The order of the low levels of two electrons on charges 1, 1, 1, 1 and 1/2 (centred tetrahedron, R = 2 bohr)

Two electrons move in the continuum around fixed point charges: X(2), X(3), X(4) and X(5) form a regular tetrahedron, at a distance R from X(1) at its centre, where R = 2. In atomic units Ĥ = h₁ + h₂ + 1/r₁₂, with h = −∇²/2 − 1/r_X(1) − 1/r_X(2) − 1/r_X(3) − 1/r_X(4) − (1/2)/r_X(5). Energies omit the Coulomb energy among the centres, (1/2)/2 + 3·1/2 + 3·(1/2)/3.266 + 3·1/3.266 ≈ 3.128. The point group is C3v, with X(1) at (0, 0, 0.22), X(2) at (0.94, 1.63, −0.44) and X(5) at (0, 0, 2.22) and the others placed by symmetry. Levels are numbered 1¹A₁, 2¹A₁, … in each sector. How much of their order can be proved?

Bounds are rounded outwards (lower ones down, upper ones up). Gaps come from the printed numbers.

The states of h below −0.53 are counted by the eigenvalues above 1 of its Birman–Schwinger kernel. Expanding that in 1425 Sturmians, with a bound on the rest, shows that eigenvalue number 27 is at most 0.959, so there are only 26: 9×a₁ + 8×e + a₂. Gaussian orbitals |i⟩ approximate those, and 2×a₁ + 2×e more allow for correlation. Bounds on their residuals prove h ≥ Σ eᵢ|i⟩⟨i| − 0.53(1 − P), where P projects on all 32. These are the main ones used below, with their radius about the centre of charge, their mean inverse distance from each kind of centre (which shows where they sit) and their e:

orbital | √⟨r²⟩ | ⟨1/r_X(1)⟩ | ⟨1/r_X(2)⟩ | ⟨1/r_X(5)⟩ | e
1a₁ | 1.45 | 1.08 | 0.53 | 0.45 | −2.2410
1e | 2.19 | 0.53 | 0.61 | 0.33 | −1.6574
2a₁ | 2.25 | 0.63 | 0.46 | 0.55 | −1.4641
3a₁ | 2.71 | 0.66 | 0.41 | 0.45 | −1.2338
2e | 2.9 | 0.42 | 0.41 | 0.33 | −1.0451
4a₁ | 3.0 | 0.39 | 0.37 | 0.44 | −0.9973
3e | 3.2 | 0.37 | 0.34 | 0.34 | −0.9308

Without repulsion a configuration has its bare energy, the sum of its e. A state with an electron outside P is only known to lie above −2.2410 − 0.53 = −2.7710, a ceiling on every bound from these orbitals. Bazley's projection restores part of the repulsion: by Cauchy–Schwarz, 1/r₁₂ is at least the operator that is (Q r₁₂ Q)⁻¹ on a set Q of configurations and 0 elsewhere, so that replacement lowers every level. Here Q holds all 1024 products, and the true Ĥ in the same space gives upper bounds (37 s). Each gap is relative to the level's distance below the one-electron ion at −2.240.

level | leading configuration (uncertified) | its bare energy | lower | upper | gap
1¹A₁ | (1a₁)² 92% | −2.2410 − 2.2410 = −4.4820 | −3.894 | −3.864 | 1.8%
1³E | 1a₁ 1e 98% | −2.2410 − 1.6574 = −3.8984 | −3.510 | −3.497 | 1.0%
1¹E | 1a₁ 1e 91% | −2.2410 − 1.6574 = −3.8984 | −3.404 | −3.369 | 3.1%
1³A₁ | 1a₁ 2a₁ 97% | −2.2410 − 1.4641 = −3.7051 | −3.313 | −3.297 | 1.5%
2¹A₁ | 1a₁ 2a₁ 86% | −2.2410 − 1.4641 = −3.7051 | −3.225 | −3.190 | 3.7%
2³A₁ | 1a₁ 3a₁ 95% | −2.2410 − 1.2338 = −3.4748 | −3.113 | −3.100 | 1.5%
3¹A₁ | 1a₁ 3a₁ 75% | −2.2410 − 1.2338 = −3.4748 | −3.037 | −2.993 | 5.8%
1³A₂ | (1e)² 98% | −1.6574 − 1.6574 = −3.3148 | −2.982 | −2.972 | 1.4%
2¹E | 1a₁ 2e 49% | −2.2410 − 1.0451 = −3.2861 | −2.969 | −2.956 | 1.8%
2³E | 1a₁ 2e 94% | −2.2410 − 1.0451 = −3.2861 | −2.941 | −2.927 | 2.0%
4¹A₁ | 1a₁ 4a₁ 78% | −2.2410 − 0.9973 = −3.2383 | −2.916 | −2.905 | 1.7%
3³A₁ | 1a₁ 4a₁ 94% | −2.2410 − 0.9973 = −3.2383 | −2.910 | −2.896 | 2.1%
3¹E | 1a₁ 3e 34% | −2.2410 − 0.9308 = −3.1718 | −2.892 | −2.876 | 2.5%
3³E | 1a₁ 3e 93% | −2.2410 − 0.9308 = −3.1718 | −2.856 | −2.846 | 1.7%
4¹E | 1a₁ 3e 49% | −2.2410 − 0.9308 = −3.1718 | −2.845 | −2.827 | 3.1%

The same calculation puts every other level at −2.809 or above, so exactly 4·1 + 4·2 + 4·3 + 3·6 = 42 states lie lower, counting each level's spin and spatial degeneracy. The proved order is 1¹A₁ < 1³E < 1¹E < 1³A₁ < 2¹A₁ < 2³A₁ < 3¹A₁ < 1³A₂ < 2¹E < 2³E < {4¹A₁, 3³A₁} < 3¹E < 3³E < 4¹E, with overlapping enclosures in braces.

Separate Temple–Lehmann bounds with correlated Gaussians, listed only where they beat Bazley's and at least halve the gap, narrow 1¹A₁ to [−3.8702705, −3.8702248], 1³E to [−3.500256, −3.500117], 1¹E to [−3.379055, −3.378778], 2¹A₁ to [−3.2071, −3.1997] and 3¹A₁ to [−3.020, −3.004].

Where one configuration makes up at least half of both a triplet and a singlet of the same symmetry, the best of these enclosures test Hund's rule. The means are those of the pure configuration in each spin:

configuration | levels | ⟨r₁₂⟩ | ⟨1/r₁₂⟩ | singlet − triplet | lower level
1a₁ 1e | 1³E, 1¹E | 2.73, 2.15 | 0.417, 0.600 | [0.121062, 0.121478] | triplet
1a₁ 2a₁ | 1³A₁, 2¹A₁ | 2.69, 2.26 | 0.426, 0.591 | [0.0899, 0.1133] | triplet
1a₁ 3a₁ | 2³A₁, 3¹A₁ | 2.91, 2.72 | 0.397, 0.552 | [0.080, 0.109] | triplet
1a₁ 4a₁ | 3³A₁, 4¹A₁ | 3.18, 3.13 | 0.362, 0.394 | [−0.020, 0.005] | undecided